Raising a lower bound with T1 and T2 operators, a few at a time: 6 electrons in 5 orbitals of hydrazoic acid with its N1–N2–N3 angle at 165°

Hydrazoic acid (HN₃, SMILES N=[N+]=[N-], with its heavy atoms numbered from the left), with its N1–N2–N3 angle set to 165°. Bond lengths in Å: N1–N2 1.19; N2–N3 1.12. We keep 6 electrons in 5 localized RHF/6-31G orbitals, and freeze the other 16. Filled in the mean field: 1 = σ(N1–N2), 2 = π(N2–N3), 3 = π(N1–N2). Empty: 4 = π*(N1–N2–N3), 5 = σ*(N1–N2).

Let a_p and b_p remove an up and a down electron from orbital p, and E_pq = a_p†a_q + b_p†b_q. Then H = Σ h_pq E_pq + ½ Σ (pq|rs) (E_pq E_rs − δ_qr E_ps) is defined by these rounded integrals, with h_pq = h_qp and (pq|rs) = (qp|rs) = (rs|pq). Any others are set to zero. That can drop small repulsion integrals, apart from their mean field, which we add to h. With that and the rounding, this H is only a model of the active space. Energies are in millihartree.
h11 = −4091, h22 = −2660, h33 = −2747, h44 = −2437, h55 = −2469, h15 = 82, h23 = −326, h24 = 385, h34 = 30
(11|11) = 872, (11|22) = 428, (11|33) = 562, (11|44) = 531, (11|55) = 792, (22|22) = 566, (22|33) = 333, (22|44) = 510, (22|55) = 399, (33|33) = 550, (33|44) = 437, (33|55) = 585, (44|44) = 533, (44|55) = 522, (55|55) = 802
(12|12) = 21, (13|13) = 55, (14|14) = 30, (15|15) = 179, (23|23) = 34, (24|24) = 145, (25|25) = 13, (34|34) = 120, (35|35) = 32, (45|45) = 35
(11|15) = −38, (11|23) = 81, (11|24) = −147, (11|34) = 9, (22|15) = −86, (22|23) = 7, (22|24) = 29, (22|34) = −113, (33|15) = 65, (33|23) = 27, (33|24) = −77, (33|34) = 97, (44|15) = −56, (44|23) = 27, (44|24) = −35, (44|34) = −50, (55|15) = 25, (55|23) = 63, (55|24) = −135, (55|34) = 57
(12|13) = 25, (12|14) = −21, (12|25) = −15, (12|35) = −7, (12|45) = 22, (13|14) = −14, (13|25) = −17, (13|35) = 18, (13|45) = 39, (14|25) = 17, (14|35) = 20, (14|45) = −18, (15|23) = −32, (15|24) = 39, (15|34) = 105, (23|24) = −66, (23|34) = −13, (24|34) = −13, (25|35) = 6, (25|45) = −18, (35|45) = 7

E₀ is the lowest energy of this finite-basis H for 6 electrons with total spin 0. ⟨H⟩ is linear in the moments γ_pq = ⟨E_pq⟩ and Γ(pq|rs) = ⟨E_pq E_rs⟩ − δ_qr γ_ps, the spin-free one- and two-electron reduced density matrices (RDMs). As H is real, we can take the state to be real, with γ_pq = γ_qp and Γ(pq|rs) = Γ(rs|pq) = Γ(qp|sr). Minimizing ⟨H⟩ over all values of the moments that meet a chosen set of necessary conditions is a semidefinite program, and gives a lower bound (the variational 2-RDM method, or bootstrap).

Our operators are the excitations E_pq, the triplet excitations M_pq = √6 b_p†a_q, the singlet pairs S_pq = b_q a_p + b_p a_q, the triplet pairs T_pq = √6 a_q a_p, the hole pairs S† and T†, and c_p = √2 a_p and c†. The square roots only clear fractions. Averaging a state over all directions of its spin leaves γ and Γ unchanged, so we always do so, for trial states too. Then γ and Γ determine the averages of our operators' products, through ⟨a_p†a_q⟩ = γ_pq/2, ⟨a_p†b_r†b_s a_q⟩ = [2Γ(pq|rs) + Γ(ps|rq)]/6 and ⟨a_p†a_r†a_s a_q⟩ = [Γ(pq|rs) − Γ(ps|rq)]/6, and the same with a and b exchanged.

The N-representability conditions that we impose are:
- Sum rules, two for the number of electrons and one for the total spin: Σ γ_pp = 6, Σ_r Γ(pq|rr) = 5γ_pq and Σ_r Γ(pr|rq) = −γ_pq.
- The square O†O has ⟨O†O⟩ ≥ 0 for every real combination O of the operators in a chosen basis, so that their moment matrix ⟨A†B⟩ is positive semidefinite. It has a block for each type of operator, and the constant 1 counts as type E. Complete blocks give the P (S, T), Q (S†, T†) and G (E, M) conditions.

For a cubic operator O, the three-body terms cancel in the anticommutator {O†, O} = O†O + OO†, which we take as its square. So ⟨{O†, O}⟩ ≥ 0 is one more condition on the same moments (Erdahl). Cubic operators in the basis get blocks of their own, with entries ⟨{A†, B}⟩. The blocks Ec and Ma hold the products E_pq c_r (spin 1/2) and M_pq a_r (spin 3/2), and if complete they give the T2 condition. Sc and Ta hold S_pq c_r (spin 1/2) and T_pq a_r (spin 3/2), and give T1. Not all are independent, as S_pq c_r + S_qr c_p + S_rp c_q = 0. As in the T2′ condition, block Ec can also take linear operators L′ and L″, through ⟨(O + L′)†(O + L′) + (O + L″)(O + L″)†⟩ ≥ 0. We still write this as ⟨{O†, O}⟩, counting L′ and L″ among O's terms and marking them, as in c1′ and c1″.

This H is small enough to diagonalize, so we do that first. To make a trial state, we take the main kets of the exact lowest state, and optimize and round their amplitudes. This trial state, which we don't normalize, gives an upper bound. In its kets, pq creates the singlet pair a_p†b_q† + a_q†b_p†, and pp creates a_p†b_p†.
ψ = 1000|11 22 33⟩ − 135|11 33 44⟩ − 121|11 22 44⟩ − 54|11 23 44⟩ − 52|22 33 55⟩ − 31|15 22 34⟩ − 29|11 22 34⟩ − 16|11 22 55⟩ − 14|11 24 33⟩ + 14|13 22 45⟩ − 12|15 22 44⟩ − 10|22 33 44⟩ + 10|22 44 55⟩ + 8|12 33 45⟩ + 8|15 22 33⟩ − 7|15 23 44⟩ + 7|33 44 55⟩ − 6|15 24 33⟩ + 4|11 23 55⟩ − 3|11 33 55⟩ + 3|11 44 55⟩ + 3|15 33 44⟩ + 2|22 34 55⟩ + 2|23 44 55⟩
Its energy is U ≈ −11998.608, and its correlation energy, counted from its first ket, is 63. The orbitals hold 1.99, 1.96, 1.96, 0.08 and 0.01 electrons. By the gap we mean U minus the lower bound, and by a gain or loss a rise or fall of the lower bound. We also use E₀ to judge our progress and decide when to stop.

We start with every linear and quadratic operator in the basis. The bound is then −12000.198.

At each step we look for single operators or small groups that would rule out the current minimizer, and shortlist them, mainly by cheap estimates that use ψ. We try each candidate by solving again, and keep the one that raises the bound most per operator. Those that we show or work through are picked afterwards: the winner, and a sample that favours large gains and violations. Choices are made before rounding, and ties or very near ties are broken arbitrarily. Gains, losses and computed bounds follow from the rounded gaps, so a very small gain or loss shows as zero. Moments, matrix entries, weights and other diagnostics are each rounded from unrounded values, so they can disagree in the last digits, or show as zero when small. Numbers are computed in floating point unless they are called proved. Proved bounds are rounded outwards, and the windows between them come from the printed numbers, as do percentages. By the minimizer we mean the optimal moments, taken near their analytic centre if they aren't unique.

The dual solution is a certificate: it writes ⟨H⟩ as the bound plus nonnegative terms, such as weighted squares. A term's slack is its value in ψ, so the slacks add up to the gap and show where the bound, or ψ, falls short. In a tight certificate, an operator's square can therefore have a large weight only if the operator nearly annihilates ψ. A certificate's split into squares isn't unique, so squares that we quote in different places can come from different splits.

Step 1. The gap is 1.590. We try 22 candidates, and show 8.
Terms with most slack, taking at most one from each block: the square of E45 + 0.72 E31 − 0.71 E14 + 0.46 E21 + … with weight 106 has 0.27; the square of T14† + 0.66 T35† + 0.42 T25† + 0.24 T12† + … with weight 55 has 0.18; the square of M45 − 0.75 M35 + 0.61 M31 − 0.5 M14 + … with weight 11 has 0.12.
(a) The minimizer has Γ(44|55) = 0.013 (0.008 in ψ) and Γ(11|44) = 0.1614 (0.1587 in ψ). For A = M41a5,
⟨{A†, A}⟩ = 3γ44 − 2Γ(11|44) + Γ(11|55) − Γ(14|41) − Γ(15|51) − 2Γ(44|55) − Γ(45|54) = −0.0036
So O = A has ⟨{O†, O}⟩ = −0.0036, against 0.0023 in ψ.
Adding M41a5 gains 0.036.
(b) The minimizer has Γ(44|55) = 0.013 (0.008 in ψ) and Γ(14|41) = −0.0839 (−0.0821 in ψ; coefficient 30 in ⟨H⟩, counting every term with this moment). For A = E41c5,
⟨{A†, A}⟩ = 2γ44 + Γ(11|55) + 2Γ(14|41) − Γ(44|55) = −0.0008
So O = A has ⟨{O†, O}⟩ = −0.00080, against 0.0032 in ψ.
Adding E41c5 gains 0.004.
(c) The minimizer has Γ(44|55) = 0.013 (0.008 in ψ) and Γ(55|55) = 0.0075 (0.0060 in ψ). For A = M54a5 and B = M11a4,
⟨{A†, A}⟩ = 3γ55 − Γ(44|55) − 2Γ(45|54) − 3Γ(55|55) = 0.0087
⟨{A†, B}⟩ = Γ(11|55) + 2Γ(15|51) = 0.0182, ⟨{B†, B}⟩ = 3γ11 − 3Γ(11|11) − Γ(11|44) − 2Γ(14|41) = 0.025
So O = A − 0.6B has ⟨{O†, O}⟩ = −0.0041, against 0.00054 in ψ.
Adding M11a4 and M54a5 gains 0.194, though neither helps alone.
Gains from other candidates: M41a4 and M51a5 → 0.082; S13c5 and S15c3 → 0.163; S13c5 and S35c1 → 0.163; S35c1 → 0.043; S35c4 and S55c1 → 0.035.
We keep M11a4 and M54a5.

Step 2. The gap is 1.396. We try 23 candidates, and show 7.
Slack in each block or other part of the certificate, leaving out any that rounds to zero: E 0.76, M 0.13, S 0.08, S† 0.13, T† 0.28, Ma 0.02.
Gains from some candidates: M12a5 → 0.017; M21a5 → 0.010; M31a5 → 0.050; M51a2 → 0.016; M53a5 → 0.013; S33c1 and S55c1 → 0.053; S33c5, S35c4 and S55c1 → 0.084.
A larger group can help where its members can't. So when progress is slow, we may also add many of a block's operators at once, and repeatedly drop those that the certificate needs least. Of the groups along the way that are small enough for one step (never over 14) and keep over 15% of the gain that the pruning starts with, we take the one that gains most per operator. Blocks that are hardly violated or lack fewer than four operators are left out. A dash means that the operators added gain too little to be worth pruning, or that pruning left no such group. In block Ec the pruning starts from only 64 of the missing operators.
block | lowest eigenvalue if complete | missing operators | gain from all | group left by pruning | its gain | per operator
Ec | −0.0072 | 135 | 1.332 | E11c4, E14c1, E22c4, E33c3, E33c4, E35c1, c4′, c4″ | 0.077 | 0.010
Ma | −0.0081 | 48 | 1.120 | M12a5, M13a5, M21a5, M23a4, M31a5, M41a5, M42a3, M51a3 | 0.464 | 0.058
Sc | −0.0092 | 50 | 0.908 | S22c3, S22c4, S24c3, S25c1, S33c2, S33c4, S33c5, S34c5, S35c1, S35c4, S44c2, S44c3, S55c1, S55c3 | 0.200 | 0.014
We keep M12a5, M13a5, M21a5, M23a4, M31a5, M41a5, M42a3 and M51a3.

In tables, O combines the new operators, and perhaps some already in the basis, so that its square has a negative average at the minimizer.

Step 3. The gap is 0.932. We try 22 candidates, and show 8.
Slack by part: E 0.45, M 0.07, S 0.06, S† 0.07, T† 0.14, Ma 0.14.
Terms with most slack: the square of E15 + 0.6 E34 + 0.3 E24 + 0.16 + … with weight 399 has 0.25; the square of M54a5 − 0.82 M11a4 − 0.76 M21a5 − 0.73 M31a5 + … with weight 104 has 0.10; the square of T14† + 0.68 T35† − 0.51 T13† + 0.39 T25† + … with weight 27 has 0.09.
The minimizer has Γ(35|53) = −0.0124 (−0.0116 in ψ; coefficient 32 in ⟨H⟩). For A = M33a4, B = M54a5 and C = M42a3,
⟨{A†, A}⟩ = 3γ33 − 3Γ(33|33) − Γ(33|44) − 2Γ(34|43) = 0.0180
⟨{A†, B}⟩ = Γ(33|55) + 2Γ(35|53) = −0.0063, ⟨{B†, B}⟩ = 3γ55 − Γ(44|55) − 2Γ(45|54) − 3Γ(55|55) = 0.0134
⟨{A†, C}⟩ = 3Γ(24|34) = 0.304, ⟨{B†, C}⟩ = 0, ⟨{C†, C}⟩ = 3γ44 + Γ(22|33) − 2Γ(22|44) − Γ(23|32) − Γ(24|42) − 2Γ(33|44) − Γ(34|43) = 5.72
So O = A + 0.4B − 0.05C has ⟨{O†, O}⟩ = −0.0010, against 0.0011 in ψ.
Adding M33a4 gains 0.019.
Other candidates:
add | O | ⟨{O†, O}⟩ | in ψ | gain
M11a3 | M31a5 + 0.8 M11a4 − 0.7 M11a3 + 0.6 M13a5 + 0.3 M12a5 − 0.03 M51a3 | −0.0028 | 0.0031 | 0.017
M11a5, M31a3, M44a5 | M11a5 − 0.4 M44a5 − 0.1 M31a3 | −0.0018 | 0.0012 | 0.031
M14a5 | M11a4 + 0.6 M13a5 + 0.6 M31a5 + 0.33 M12a5 − 0.03 M14a5 − 0.024 M51a3 | −0.00049 | 0.0023 | 0.062
M32a3 | M21a5 + 0.74 M23a4 + 0.4 M41a5 + 0.103 M42a3 − 0.07 M32a3 + 0.004 M51a3 | −0.000052 | 0.00051 | 0.006
M51a4 | M21a5 + 0.8 M41a5 + 0.1 M51a4 + 0.06 M12a5 | −0.00067 | 0.0029 | 0.051
M53a5 | M11a4 + 0.9 M31a5 + 0.6 M13a5 − 0.5 M53a5 + 0.3 M12a5 − 0.03 M51a3 | −0.0023 | 0.0030 | 0.020
S13c5, S35c1 | S35c1 − 0.3 S13c5 | −0.00020 | 0.00092 | 0.001
We keep M14a5, which takes two electrons from π*(N1–N2–N3) and σ*(N1–N2) and puts one into σ(N1–N2).

Step 4. The gap is 0.870. We try 23 candidates, and show 9.
(a) The minimizer has γ24 = −0.0282 (−0.0274 in ψ; coefficient 770 in ⟨H⟩) and Γ(22|55) = 0.0269 (0.0254 in ψ). For A = M21a5, B = M41a5, C = M51a4 and D = M12a5,
⟨{A†, A}⟩ = 3γ22 − 2Γ(11|22) + Γ(11|55) − Γ(12|21) − Γ(15|51) − 2Γ(22|55) − Γ(25|52) = 0.00162
⟨{A†, B}⟩ = 3γ24 − 2Γ(11|24) − Γ(12|41) − 2Γ(24|55) − Γ(25|54) = −0.00086, ⟨{B†, B}⟩ = 3γ44 − 2Γ(11|44) + Γ(11|55) − Γ(14|41) − Γ(15|51) − 2Γ(44|55) − Γ(45|54) = 0.00260
⟨{A†, C}⟩ = −3Γ(25|45) = −0.0091, ⟨{B†, C}⟩ = −3Γ(45|45) = −0.0149, ⟨{C†, C}⟩ = 3γ55 + Γ(11|44) − 2Γ(11|55) − Γ(14|41) − Γ(15|51) − 2Γ(44|55) − Γ(45|54) = 0.242
⟨{A†, D}⟩ = −3Γ(12|12) = −0.0084, ⟨{B†, D}⟩ = −3Γ(12|14) = 0.0011, ⟨{C†, D}⟩ = 0, ⟨{D†, D}⟩ = 3γ11 − 2Γ(11|22) − 2Γ(11|55) − Γ(12|21) − Γ(15|51) + Γ(22|55) − Γ(25|52) = 0.139
So O = A + 0.7B + 0.08C + 0.05D has ⟨{O†, O}⟩ = −0.00030, against 0.0024 in ψ.
Adding M51a4 gains 0.051.
(b) The minimizer has γ55 = 0.0145 (0.0133 in ψ) and Γ(35|53) = −0.0123 (−0.0116 in ψ; coefficient 32 in ⟨H⟩). For A = S35c1 and B = S13c5,
⟨{A†, A}⟩ = 4 − 2γ11 − 2γ33 − 2γ55 + Γ(11|33) + Γ(11|55) + 2Γ(33|55) + 2Γ(35|53) = 0.00103
⟨{A†, B}⟩ = −2 + γ11 + γ33 + γ55 − Γ(11|33) − Γ(13|31) + Γ(15|51) − Γ(33|55) − Γ(35|53) = 0.00461, ⟨{B†, B}⟩ = 4 − 2γ11 − 2γ33 − 2γ55 + 2Γ(11|33) + Γ(11|55) + 2Γ(13|31) + Γ(33|55) = 0.0158
So O = A − 0.3B has ⟨{O†, O}⟩ = −0.00031, against 0.00092 in ψ.
Adding S13c5 and S35c1 gains 0.000.
Gains from other candidates: M11a5, M41a4 and M44a5 → 0.034; M22a4 → 0.030; M32a3 → 0.006; M32a4 → 0.009; M33a4 → 0.030; M43a4 → 0.034; M53a5 → 0.016.
We keep M51a4, which takes two electrons from σ(N1–N2) and π*(N1–N2–N3) and puts one into σ*(N1–N2). The new certificate has M51a4 in the square of M21a5 + 0.69 M23a4 + 0.48 M11a4 + 0.05 M51a4 + …, with weight 73, and its cross terms with M51a4 supply −21 of the coefficient −36 of Γ(25|45) in ⟨H⟩.

Step 5. The gap is 0.819. We try 23 candidates, and show 8.
(a) The minimizer has Γ(22|55) = 0.0266 (0.0254 in ψ) and Γ(44|44) = 0.0766 (0.0751 in ψ). For A = M21a5, B = M54a5, C = M43a4 and D = M13a5,
⟨{A†, A}⟩ = 3γ22 − 2Γ(11|22) + Γ(11|55) − Γ(12|21) − Γ(15|51) − 2Γ(22|55) − Γ(25|52) = 0.00155
⟨{A†, B}⟩ = −Γ(12|54) − 2Γ(14|52) = 0.00170, ⟨{B†, B}⟩ = 3γ55 − Γ(44|55) − 2Γ(45|54) − 3Γ(55|55) = 0.01309
⟨{A†, C}⟩ = 0, ⟨{B†, C}⟩ = Γ(34|55) + 2Γ(35|54) = −0.00296, ⟨{C†, C}⟩ = 3γ44 − Γ(33|44) − 2Γ(34|43) − 3Γ(44|44) = 0.00396
⟨{A†, D}⟩ = −3Γ(12|13) = 0.00194, ⟨{B†, D}⟩ = −Γ(13|45) − 2Γ(15|43) = −0.02837, ⟨{C†, D}⟩ = −2Γ(14|45) − Γ(15|44) = −0.00383, ⟨{D†, D}⟩ = 3γ11 − 2Γ(11|33) − 2Γ(11|55) − Γ(13|31) − Γ(15|51) + Γ(33|55) − Γ(35|53) = 0.1211
So O = A − 0.8B − 0.7C − 0.22D has ⟨{O†, O}⟩ = −0.00033, against 0.0040 in ψ.
Adding M43a4 gains 0.043.
(b) The minimizer has Γ(14|41) = −0.0836 (−0.0821 in ψ; coefficient 30 in ⟨H⟩) and γ55 = 0.0143 (0.0133 in ψ). For A = S45c1 and B = S15c4,
⟨{A†, A}⟩ = 4 − 2γ11 − 2γ44 − 2γ55 + Γ(11|44) + Γ(11|55) + 2Γ(44|55) + 2Γ(45|54) = 0.01741
⟨{A†, B}⟩ = −2 + γ11 + γ44 + γ55 − Γ(11|55) + Γ(14|41) − Γ(15|51) − Γ(44|55) − Γ(45|54) = −0.02190, ⟨{B†, B}⟩ = 4 − 2γ11 − 2γ44 − 2γ55 + Γ(11|44) + 2Γ(11|55) + 2Γ(15|51) + Γ(44|55) = 0.0268
So O = A + 0.8B has ⟨{O†, O}⟩ = −0.00048, against 0.00039 in ψ.
Adding S15c4 and S45c1 gains 0.003, though neither helps alone.
Gains from other candidates: M11a3 → 0.010; M32a3 → 0.008; M33a4 → 0.034; M42a4 → 0.010; M52a5 → 0.003; M53a5 → 0.024.
We keep M43a4, which takes two electrons from π(N1–N2) and π*(N1–N2–N3) and puts one into π*(N1–N2–N3). The new certificate has M43a4 in the square of M21a5 + 0.59 M23a4 − 0.52 M43a4 − 0.21 M11a4 + …, with weight 48, and its cross terms with M43a4 supply −21 of the coefficient −28 of Γ(13|41) in ⟨H⟩.

Step 6. The gap is 0.776. We try 23 candidates, and show 9.
(a) The minimizer has Γ(44|44) = 0.0764 (0.0751 in ψ) and Γ(14|41) = −0.0837 (−0.0821 in ψ; coefficient 30 in ⟨H⟩). For A = M43a4, B = M11a3 and C = M42a3,
⟨{A†, A}⟩ = 3γ44 − Γ(33|44) − 2Γ(34|43) − 3Γ(44|44) = 0.0047
⟨{A†, B}⟩ = Γ(11|44) + 2Γ(14|41) = −0.0077, ⟨{B†, B}⟩ = 3γ11 − 3Γ(11|11) − Γ(11|33) − 2Γ(13|31) = 0.0128
⟨{A†, C}⟩ = Γ(23|34) − Γ(24|33) + 3Γ(24|44) = 0.083, ⟨{B†, C}⟩ = −Γ(11|24) − 2Γ(12|41) = 0.00, ⟨{C†, C}⟩ = 3γ44 + Γ(22|33) − 2Γ(22|44) − Γ(23|32) − Γ(24|42) − 2Γ(33|44) − Γ(34|43) = 5.72
So O = A + 0.6B − 0.01C has ⟨{O†, O}⟩ = −0.0010, against 0.0026 in ψ.
Adding M11a3 gains 0.030.
(b) The minimizer has Γ(14|41) = −0.0837 (−0.0821 in ψ; coefficient 30 in ⟨H⟩) and Γ(11|55) = 0.0094 (0.0084 in ψ). For A = M11a5 and B = M44a5,
⟨{A†, A}⟩ = 3γ11 − 3Γ(11|11) − Γ(11|55) − 2Γ(15|51) = 0.0025
⟨{A†, B}⟩ = −Γ(11|44) − 2Γ(14|41) = 0.0077, ⟨{B†, B}⟩ = 3γ44 − 3Γ(44|44) − Γ(44|55) − 2Γ(45|54) = 0.0145
So O = A − 0.5B has ⟨{O†, O}⟩ = −0.0016, against 0.0018 in ψ.
Adding M11a5 and M44a5 gains 0.011, though neither helps alone.
(c) The minimizer has γ55 = 0.0143 (0.0133 in ψ). For A = S55c1, B = S34c5 and C = S33c5,
⟨{A†, A}⟩ = 8 − 4γ11 − 8γ55 + 4Γ(11|55) + 4Γ(55|55) = 0.00212
⟨{A†, B}⟩ = −2Γ(13|54) − 2Γ(14|53) = 0.00681, ⟨{B†, B}⟩ = 4 − 2γ33 − 2γ44 − 2γ55 + 2Γ(33|44) + Γ(33|55) + 2Γ(34|43) + Γ(44|55) = 0.0289
⟨{A†, C}⟩ = −4Γ(13|53) = 0.0007, ⟨{B†, C}⟩ = −4γ34 + 4Γ(33|34) + 2Γ(34|55) = −0.0378, ⟨{C†, C}⟩ = 8 − 8γ33 − 4γ55 + 4Γ(33|33) + 4Γ(33|55) = 0.140
So O = A − 0.4B − 0.1C has ⟨{O†, O}⟩ = −0.00047, against 0.00056 in ψ.
Adding S33c5, S34c5 and S55c1 gains 0.002, though none of them helps alone.
Gains from other candidates: M11a5, M41a4 and M44a5 → 0.033; M11a5, M43a5 and M44a5 → 0.026; M22a3 → 0.002; M22a4 → 0.025; M32a3 → 0.010; M33a4 → 0.025.
We keep M11a3, which takes two electrons from σ(N1–N2) and π(N1–N2) and puts one into σ(N1–N2).

Step 7. The gap is 0.746. We try 18 candidates, and show 9.
(a) The minimizer has Γ(44|44) = 0.0763 (0.0751 in ψ) and Γ(14|41) = −0.0835 (−0.0821 in ψ; coefficient 30 in ⟨H⟩). For A = M43a4, B = M11a3, C = M42a4 and D = M42a3,
⟨{A†, A}⟩ = 3γ44 − Γ(33|44) − 2Γ(34|43) − 3Γ(44|44) = 0.00516
⟨{A†, B}⟩ = Γ(11|44) + 2Γ(14|41) = −0.00673, ⟨{B†, B}⟩ = 3γ11 − 3Γ(11|11) − Γ(11|33) − 2Γ(13|31) = 0.01414
⟨{A†, C}⟩ = −Γ(23|44) − 2Γ(24|43) = −0.00654, ⟨{B†, C}⟩ = 0, ⟨{C†, C}⟩ = 3γ44 − Γ(22|44) − 2Γ(24|42) − 3Γ(44|44) = 0.0230
⟨{A†, D}⟩ = Γ(23|34) − Γ(24|33) + 3Γ(24|44) = 0.0836, ⟨{B†, D}⟩ = −Γ(11|24) − 2Γ(12|41) = 0.000, ⟨{C†, D}⟩ = Γ(22|34) − Γ(23|42) − 3Γ(34|44) = −0.175, ⟨{D†, D}⟩ = 3γ44 + Γ(22|33) − 2Γ(22|44) − Γ(23|32) − Γ(24|42) − 2Γ(33|44) − Γ(34|43) = 5.72
So O = A + 0.47B + 0.2C − 0.01D has ⟨{O†, O}⟩ = −0.00014, against 0.0011 in ψ.
Adding M42a4 gains 0.046.
(b) The minimizer has Γ(11|55) = 0.0092 (0.0084 in ψ) and Γ(12|45) = −0.0029 (−0.0016 in ψ; coefficient 44 in ⟨H⟩). For A = M11a5, B = M31a4 and C = M21a4,
⟨{A†, A}⟩ = 3γ11 − 3Γ(11|11) − Γ(11|55) − 2Γ(15|51) = 0.00316
⟨{A†, B}⟩ = −2Γ(13|45) − Γ(15|43) = 0.0123, ⟨{B†, B}⟩ = 3γ33 − 2Γ(11|33) + Γ(11|44) − Γ(13|31) − Γ(14|41) − 2Γ(33|44) − Γ(34|43) = 0.121
⟨{A†, C}⟩ = −2Γ(12|45) − Γ(15|42) = 0.0064, ⟨{B†, C}⟩ = 3γ23 − 2Γ(11|23) − Γ(12|31) − 2Γ(23|44) − Γ(24|43) = −0.0824, ⟨{C†, C}⟩ = 3γ22 − 2Γ(11|22) + Γ(11|44) − Γ(12|21) − Γ(14|41) − 2Γ(22|44) − Γ(24|42) = 0.150
So O = A − 0.2B − 0.16C has ⟨{O†, O}⟩ = −0.00040, against 0.00030 in ψ.
Adding M11a5, M21a4 and M31a4 gains 0.010, though none of them helps alone.
Gains from other candidates: M11a2 → 0.044; M11a5, M44a5 and M51a5 → 0.004; M22a3 → 0.008; M22a4 → 0.039; M32a4 → 0.031; M33a4 → 0.039; M52a5 → 0.020.
We keep M42a4, which takes two electrons from π(N2–N3) and π*(N1–N2–N3) and puts one into π*(N1–N2–N3). The new certificate has M42a4 in the square of M21a5 + 0.86 M43a4 + 0.85 M23a4 + 0.27 M42a4 + …, with weight 76, and its cross terms with M42a4 supply −104 of the coefficient −132 of Γ(23|24) in ⟨H⟩.

Step 8. The gap is 0.700. We try 16 candidates, and show 8.
(a) The minimizer has Γ(44|55) = 0.0101 (0.0082 in ψ) and Γ(11|44) = 0.1599 (0.1587 in ψ). For A = M41a5, B = M11a3, C = M11a2 and D = M13a5,
⟨{A†, A}⟩ = 3γ44 − 2Γ(11|44) + Γ(11|55) − Γ(14|41) − Γ(15|51) − 2Γ(44|55) − Γ(45|54) = 0.00213
⟨{A†, B}⟩ = −Γ(13|54) − 2Γ(14|53) = 0.00502, ⟨{B†, B}⟩ = 3γ11 − 3Γ(11|11) − Γ(11|33) − 2Γ(13|31) = 0.0147
⟨{A†, C}⟩ = −Γ(12|54) − 2Γ(14|52) = 0.00175, ⟨{B†, C}⟩ = −Γ(11|23) − 2Γ(12|31) = −0.0040, ⟨{C†, C}⟩ = 3γ11 − 3Γ(11|11) − Γ(11|22) − 2Γ(12|21) = 0.0200
⟨{A†, D}⟩ = −3Γ(13|14) = 0.0011, ⟨{B†, D}⟩ = 3Γ(11|15) + Γ(13|35) − Γ(15|33) = 0.0180, ⟨{C†, D}⟩ = Γ(13|25) − Γ(15|23) = −0.003, ⟨{D†, D}⟩ = 3γ11 − 2Γ(11|33) − 2Γ(11|55) − Γ(13|31) − Γ(15|51) + Γ(33|55) − Γ(35|53) = 0.121
So O = A − 0.4B − 0.2C + 0.05D has ⟨{O†, O}⟩ = −0.00032, against 0.00044 in ψ.
Adding M11a2 gains 0.046.
(b) The minimizer has Γ(11|55) = 0.0094 (0.0084 in ψ) and Γ(12|45) = −0.0030 (−0.0016 in ψ; coefficient 44 in ⟨H⟩). For A = M11a5, B = M31a4 and C = M21a4,
⟨{A†, A}⟩ = 3γ11 − 3Γ(11|11) − Γ(11|55) − 2Γ(15|51) = 0.00285
⟨{A†, B}⟩ = −2Γ(13|45) − Γ(15|43) = 0.0113, ⟨{B†, B}⟩ = 3γ33 − 2Γ(11|33) + Γ(11|44) − Γ(13|31) − Γ(14|41) − 2Γ(33|44) − Γ(34|43) = 0.120
⟨{A†, C}⟩ = −2Γ(12|45) − Γ(15|42) = 0.0066, ⟨{B†, C}⟩ = 3γ23 − 2Γ(11|23) − Γ(12|31) − 2Γ(23|44) − Γ(24|43) = −0.0820, ⟨{C†, C}⟩ = 3γ22 − 2Γ(11|22) + Γ(11|44) − Γ(12|21) − Γ(14|41) − 2Γ(22|44) − Γ(24|42) = 0.149
So O = A − 0.2B − 0.15C has ⟨{O†, O}⟩ = −0.00042, against 0.00026 in ψ.
Adding M11a5, M21a4 and M31a4 gains 0.009, though none of them helps alone.
Gains from other candidates: M32a3 → 0.040; M32a4 → 0.022; M33a4 → 0.025; M51a2 → 0.001; M52a5 → 0.030; M53a5 → 0.018.
We keep M11a2, which takes two electrons from σ(N1–N2) and π(N2–N3) and puts one into σ(N1–N2).

Step 9. The gap is 0.654. We try 14 candidates, and show 4.
Terms with most slack: the square of E15 + 0.67 E34 + 0.33 E24 − 0.15 E22 + … with weight 349 has 0.23; the square of M11a4 + 0.89 M43a4 + 0.43 M13a5 + 0.32 M11a3 + … with weight 40 has 0.07; the square of T14† − 0.69 T13† + 0.67 T35† + 0.38 T25† + … with weight 14 has 0.05.
add | O | ⟨{O†, O}⟩ | in ψ | gain
M22a4 | (no short one found with round coefficients and a sizeable violation) | – | – | 0.035
M32a4 | M32a4 + 0.35 M42a4 + 0.26 M11a4 + 0.22 M23a4 − 0.082 M42a3 − 0.01 M51a3 | −0.000091 | 0.0013 | 0.011
M33a4 | M33a4 − 0.4 M21a5 + 0.3 M11a4 + 0.2 M43a4 + 0.14 M42a4 − 0.05 M42a3 | −0.00023 | 0.00048 | 0.035
M53a5 | M21a5 − 0.75 M54a5 + 0.7 M31a5 + 0.36 M53a5 − 0.2 M11a3 − 0.16 M13a5 | −0.00013 | 0.0013 | 0.009
We keep M22a4, which takes two electrons from π(N2–N3) and π*(N1–N2–N3) and puts one into π(N2–N3). To see why M22a4 and M42a3 go together, note that M22a4|11 23 44⟩ = M42a3|11 22 33⟩. These kets have amplitudes −54 and 1000 in ψ, so they cancel in M22a4 + 0.054 M42a3. Its square averages to 0.0013 in ψ, against 0.018 for M22a4 alone. The new certificate has M22a4 in the square of M22a4 + 0.8 M41a5 + 0.78 M21a5 + 0.51 M23a4 + …, with weight 76.

Step 10. The gap is 0.619. We try 10 candidates, and show 2.
add | O | ⟨{O†, O}⟩ | in ψ | gain
M32a4 | M22a4 − 0.6 M32a4 − 0.3 M42a4 + 0.12 M42a3 − 0.08 M12a5 | −0.00048 | 0.00058 | 0.029
M51a2 | M22a4 + 0.6 M43a4 − 0.33 M23a4 + 0.22 M11a3 + 0.1 M11a2 + 0.01 M51a2 | −0.00010 | 0.00035 | 0.009
We keep M32a4, which takes two electrons from π(N2–N3) and π*(N1–N2–N3) and puts one into π(N1–N2). Note that M32a4|11 22 44⟩ = −M42a3|11 22 33⟩. These kets have amplitudes −121 and 1000 in ψ, so they cancel in M32a4 − 0.12 M42a3. Its square averages to 0.0030 in ψ, against 0.087 for M32a4 alone. The new certificate has M32a4 in the square of M22a4 + 0.64 M41a5 − 0.58 M32a4 − 0.46 M42a4 + …, with weight 63, and its cross terms with M32a4 supply −68 of the coefficient −226 of Γ(22|34) in ⟨H⟩.

Step 11. The gap is 0.590. We try 10 candidates, and show 2.
add | O | ⟨{O†, O}⟩ | in ψ | gain
M22a3 | M21a5 − 0.7 M22a3 + 0.7 M23a4 + 0.2 M32a4 + 0.14 M11a2 + 0.08 M42a3 | −0.00015 | 0.00027 | 0.007
M51a2 | M32a4 − 0.4 M21a5 + 0.34 M42a4 + 0.13 M11a4 − 0.113 M42a3 + 0.013 M51a2 | −0.000067 | 0.00072 | 0.021
We keep M51a2, which takes two electrons from σ(N1–N2) and π(N2–N3) and puts one into σ*(N1–N2).

Step 12. The gap is 0.569. We try 10 candidates, and show 1.
add | O | ⟨{O†, O}⟩ | in ψ | gain
M32a3 | (no short one found with round coefficients and a sizeable violation) | – | – | 0.024
We keep M32a3, which takes two electrons from π(N2–N3) and π(N1–N2) and puts one into π(N1–N2).

Step 13. The gap is 0.545. We try 9 candidates, and show 7.
Gains from some candidates: M22a3 → 0.004; M31a4, M41a2, M41a4, M42a5 and M43a5 → 0.024; M53a5 → 0.004; S22c1, S33c5, S34c5, S44c1 and S55c1 → 0.005; S22c1, S33c5, S34c5 and S55c1 → 0.000; S24c1, S33c5, S34c1, S34c5 and S55c1 → 0.005; S24c1, S33c5, S34c5 and S55c1 → 0.001.
We again add many operators at once and prune them. In block Ec the pruning starts from only 64 of the missing operators.
block | lowest eigenvalue if complete | missing operators | gain from all | group left by pruning | its gain | per operator
Ec | −0.0039 | 135 | 0.481 | – | – | –
Ma | −0.0039 | 30 | 0.269 | M21a2, M24a5, M31a3, M31a4, M34a5, M41a2, M41a3, M42a5, M43a5, M51a5 | 0.155 | 0.016
Sc | −0.0036 | 50 | 0.175 | S11c5, S22c1, S24c1, S33c1, S33c5, S34c5, S35c4, S44c1, S55c1 | 0.037 | 0.0041
We keep M21a2, M24a5, M31a3, M31a4, M34a5, M41a2, M41a3, M42a5, M43a5 and M51a5.

At steps 6 and 11 we also tried adding many operators at once and pruning them, but got no better small group. With 30 operators added, the bound is −11998.998 and the gap is 0.390. We stop here to keep the program small.

Gains from completing one block: Ec → 0.326; Ma → 0.114; Sc → 0.091; Ta → 0.000.
Completing every cubic block would leave a gap of 0.062.

To see which of the first 12 choices still matter, we take each out of the final basis in turn:
operators | gain when added | loss if removed now
M11a4, M54a5 | 0.194 | 0.108
M12a5, M13a5, M21a5, M23a4, M31a5, M41a5, M42a3, M51a3 | 0.464 | 0.629
M14a5 | 0.062 | 0.014
M51a4 | 0.051 | 0.024
M43a4 | 0.043 | 0.035
M11a3 | 0.030 | 0.051
M42a4 | 0.046 | 0.015
M11a2 | 0.046 | 0.016
M22a4 | 0.035 | 0.021
M32a4 | 0.029 | 0.045
M51a2 | 0.021 | 0.036
M32a3 | 0.024 | 0.011

Call an orbital full if it holds over 1.5 electrons in ψ, empty if under 0.5, and otherwise half-full. This is what the bound loses when a whole class of operators is taken out of the basis, leaving aside the constant and any linear operators:
block | takes electrons from | puts them into | operators | loss
Ma | full, full | full | 5 | 0.293
Ma | empty, full | full | 9 | 0.560
Ma | empty, empty | full | 3 | 0.143
Ma | full, full | empty | 5 | 0.358
Ma | empty, full | empty | 7 | 0.378
Ma | empty, empty | empty | 1 | 0.030

A cheaper search takes the candidate with the highest score per operator at each step, without trying the others. Let −v be the lowest eigenvalue that the candidate's block would have at the minimizer, and s the average in ψ of that eigenvector's square. To offset the factors √6, we divide the violations in blocks Ma and Ta by 1.5 before comparing them. From the same start, each score picks up to 13 operators, and stops sooner if it finds no candidate that fits. These are its picks, and the gap after each:
By the violation v: S13c5 and S35c1 → 1.427; S34c5 and S55c1 → 1.394; S23c5 and S24c1 → 1.328; S22c5, S33c5 and S34c1 → 1.291; S11c5 → 1.277; S25c1 → 1.215; S33c1 → 1.188; S35c4 → 1.159.
By the relative violation v/(v + s): M41a5 → 1.554; M53a5 → 1.516; M21a5 → 1.460; M11a3 → 1.410; M11a2 → 1.338; M52a5 → 1.278; M13a5 → 1.243; M22a3 → 1.187; S13c5 and S15c3 → 1.120; S25c1 → 1.051; M12a5 → 1.044; M54a5 → 1.031.
By their product v²/(v + s): S13c5 and S35c1 → 1.427; S33c5, S34c5 and S55c1 → 1.360; S22c5, S23c5, S24c1 and S34c1 → 1.291; S11c5 → 1.277; S25c1 → 1.215; S14c5 and S45c1 → 1.196.
The search above, which also added many operators at once and pruned them, left 0.776 after 13 operators.

The sum-of-squares certificate for the conditions that we chose, rounded to rational numbers and verified in exact arithmetic, proves E₀ ≥ −11998.999. These are some of its main squares:
weight | operator | slack
739 | E15 + 0.26 E34 − 0.11 E22 + 0.16 + … | 0.167
135 | M21a5 − 0.6 M54a5 + 0.55 M11a4 + 0.54 M22a4 + … | 0.019
118 | M31a5 − 0.41 M23a4 − 0.38 M54a5 + 0.35 M11a4 + … | 0.007
107 | M31a3 + 0.96 M21a2 − 0.65 M43a5 + 0.46 M51a5 + … | 0.024
81 | M22a4 + 0.36 M32a4 − 0.21 M23a4 − 0.21 M41a5 + … | 0.005
27 | M32a4 + 0.61 M43a4 + 0.53 M54a5 + 0.29 M42a4 + … | 0.010
Since M23a4 puts an electron into the nearly full π(N2–N3), and its adjoint puts an electron into the nearly full π(N1–N2), both nearly annihilate ψ, and its square averages to only 0.11 there.
Since M32a4 puts an electron into the nearly full π(N1–N2), and its adjoint puts an electron into the nearly full π(N2–N3), both nearly annihilate ψ, and its square averages to only 0.087 there.

With the trial state, we have proved −11998.999 ≤ E₀ ≤ −11998.607, a window of 0.392, or 0.62% of ψ's correlation energy. Our earlier diagonalization gave E₀ ≈ −11998.634, so the lower bound is off by 0.365 and the upper by 0.027.